Boundary terms in a cluster bound for the Kondo lattice model on the dimerized zigzag ladder at n = 5/3

Spin-½ electrons move on an infinite one-dimensional lattice with sites A and B in each cell. Each site i also has a localized spin ½, labelled i′. Each cell's bonds, with the far end's cell offset in brackets, are of three types:
  α (strong): A–B, with t = 1
  β (weak): B–A(1), with t = 0.8
  γ (second neighbours): A–A(1), B–B(1), with t = 0.5
Each site has four bonds.

  H = −Σ_bonds t T_ij + Σ_sites J_K S_i·S_i′,

with T_ij = Σ_σ (c†_iσ c_jσ + h.c.), n_i = n_i↑ + n_i↓ and S_i the spin at i. Here J_K = 0.5. There are n = 5/3 electrons per site, or 10/3 per cell, and e is the ground-state energy per site.

Take the cluster A0 B0 A1 B1, with sites numbered 1 to 4 in that order. Sites are named by position, so B1 is site B of cell 1. Which equalities between the means of equivalent operators raise its lower bound on e most, starting from equal weights?

Bounds are rounded outwards (lower ones down, upper ones up). Gaps and percentages come from the printed numbers.

Averaging a ground state over the lattice's symmetries keeps its energy and gives equivalent terms equal means. All sites are equivalent. So if a cluster operator h has the same total coefficient, for each type of term, as one cell of H − μ Σ n_i, then 2e − (10/3)μ = ⟨h⟩, which is at least the lowest level λ of h over all sectors of particle number and Sᶻ. Each bound has its own best μ, and a cluster's means refer to a mixture of the lowest states of h with the right density. The cluster has the bonds α 12 34, β 23, γ 13 24. Equal weights give
  h = −0.5(T_12 + T_13 + T_24 + T_34) − 0.8 T_23 + 0.25(S_1·S_1′ + S_2·S_2′ + S_3·S_3′ + S_4·S_4′) − μ[0.5(n_1 + n_2 + n_3 + n_4)],
and e ≥ −0.6090 at μ ≈ 1.62. The largest sector has 346 states. Some of the means that should agree are (uncertified)
  S_1·S_1′ −0.053, S_2·S_2′ −0.345;
  n_1 1.888, n_2 1.446.

Upper bounds come from trial states. Uncorrelated sites, filled at random so as to minimize just the on-site terms, have energy −0.125. A Fermi sea among frozen local spins (a net spin of 0.37 per site) gives e ≤ −0.4790. Matrix-product states of bond dimension 16, 40 and 100 give e ≤ −0.5123, −0.5180 and −0.5192, the last with Sᶻ = 2/3 per cell. A gap is the distance from a lower bound to −0.5192, relative to the energy −0.125 + 0.5192 = 0.3942 gained over the uncorrelated sites.

If operators F and G are equivalent in the lattice, a multiple of F − G may be added to h, and the best one forces ⟨F⟩ = ⟨G⟩. Below, operators are averaged over the permutations generated by (1 4)(2 3). We write d_i = n_i↑ n_i↓, X_ij = Σ_σ (c†_iσ c_jσ + h.c.) n_i,−σ and S_ij = ½ c†_i σ c_j + h.c. (σ being the Pauli matrices). For the five types of operator whose means disagree most, among simple ones on up to three orbitals, imposing just the most violated relation gives
  n_2 S_1·S_1′ − n_1 S_2·S_2′, with mean 0.576: e ≥ −0.5711;
  n_1 − n_2, with mean 0.442: e ≥ −0.5694;
  d_1 − d_2, with mean 0.429: e ≥ −0.5695;
  n_2 d_1 − n_1 d_2, with mean 0.416: e ≥ −0.5703;
  S_1·S_1′ − S_2·S_2′, with mean 0.292: e ≥ −0.5716.
Each step below makes such trials and keeps the best, reoptimizing all coefficients. An arrow is a translation, and ~ another symmetry.
step | F | G | their sites | ⟨F⟩, ⟨G⟩ before | both after | lower bound | its rise as a share of the starting gap
1 | n_1 | n_2 | A0 ~ B0 | 1.888, 1.446 | 1.667 | −0.5694 | 44%
2 | S_1·S_1′ | S_2·S_2′ | A0 ~ B0 | −0.182, −0.219 | −0.202 | −0.5684 | 1.1%
3 | d_2 S_1·S_2′ | d_1 S_1′·S_2 | B0 A0 ~ A0 B0 | −0.015, −0.052 | −0.030 | −0.5672 | 1.3%
4 | n_1 d_2 | n_2 d_1 | A0 B0 ~ B0 A0 | 1.072, 1.064 | 1.068 | −0.5665 | 0.8%
5 | S_2′·S_12 | S_1′·S_12 | B0 A0 ~ A0 B0 | 0.177, 0.165 | 0.175 | −0.5664 | 0.1%
6 | X_12 | X_21 | A0 B0 ~ B0 A0 | 0.365, 0.360 | 0.364 | −0.5663 | 0.1%

Steps 3, 4, 5 and 6 bring in operators that h did not contain. Rounded to three decimals, the final certificate, at μ = 1.589, adds to h
  0.375(n_1 − n_2) + 0.197(S_1·S_1′ − S_2·S_2′) + 0.176(d_2 S_1·S_2′ − d_1 S_1′·S_2) + 0.245(n_1 d_2 − n_2 d_1) + 0.055(S_2′·S_12 − S_1′·S_12) + 0.134(X_12 − X_21).
With 0, 1, 2, … electrons the lowest levels are about 0.00, −2.44, −4.75, −5.51, −6.02, −6.29, −6.429, −6.429, −6.36. The proved minimum gives e ≥ [−6.4292 + 1.589 × 10/3]/2 ≥ −0.5663.

Optimizing the weights of H's terms imposes 2 relations and gives −0.5684. Whole families (on any orbitals, primed or not) add to that:
family | more relations | lower bound | share of that gap closed
+ d_k S_i·S_j | 3 | −0.5671 | 2.6%
+ n_k S_i·S_j | 3 | −0.5671 | 2.6%
+ S_i·S_j | 1 | −0.5673 | 2.2%
+ S_k·S_ij | 1 | −0.5678 | 1.2%
+ d_i | 1 | −0.5680 | 0.8%
+ n_i d_j | 1 | −0.5680 | 0.8%
+ X_ij | 1 | −0.5681 | 0.6%
+ the families on up to two orbitals together | 4 | −0.5665 | 3.9%
+ the families on up to three orbitals together | 11 | −0.5660 | 4.9%
The single families' largest mismatches at the optimized weights are d_2 S_1·S_2′ −0.015 against d_1 S_1′·S_2 −0.052; n_2 S_1·S_2′ −0.035 against n_1 S_1′·S_2 −0.109; S_1·S_2′ −0.019 against S_1′·S_2 −0.057; S_1′·S_12 0.206 against S_2′·S_12 0.163; d_2 0.672 against d_1 0.668; n_1 d_2 1.070 against n_2 d_1 1.064; X_12 0.376 against X_21 0.366.
The last row took 0.3 s from a warm start, and the six chosen relations reach 99.3% of its gain over their starting point.

The gap 0.0468 of the best bound splits among the terms of H by the difference of their uncertified means:
term | coefficient per site | mean in the bound | in the best trial state | part of the gap
S_i·S_i′ | 0.5 | −0.200 | −0.178 | 0.011
T_ij on α bonds | −0.5 | 0.371 | 0.476 | −0.053
T_ij on β bonds | −0.4 | 0.212 | 0.130 | 0.033
T_ij on γ bonds | −0.5 | 0.392 | 0.280 | 0.056

Result: −0.5660 ≤ e ≤ −0.5192, a gap of 12%. The lower bound comes from adding the families on up to three orbitals together, by a separate certificate that is not shown. The best mean-field energy found, −0.4790, is too high by 0.0402 to 0.0870.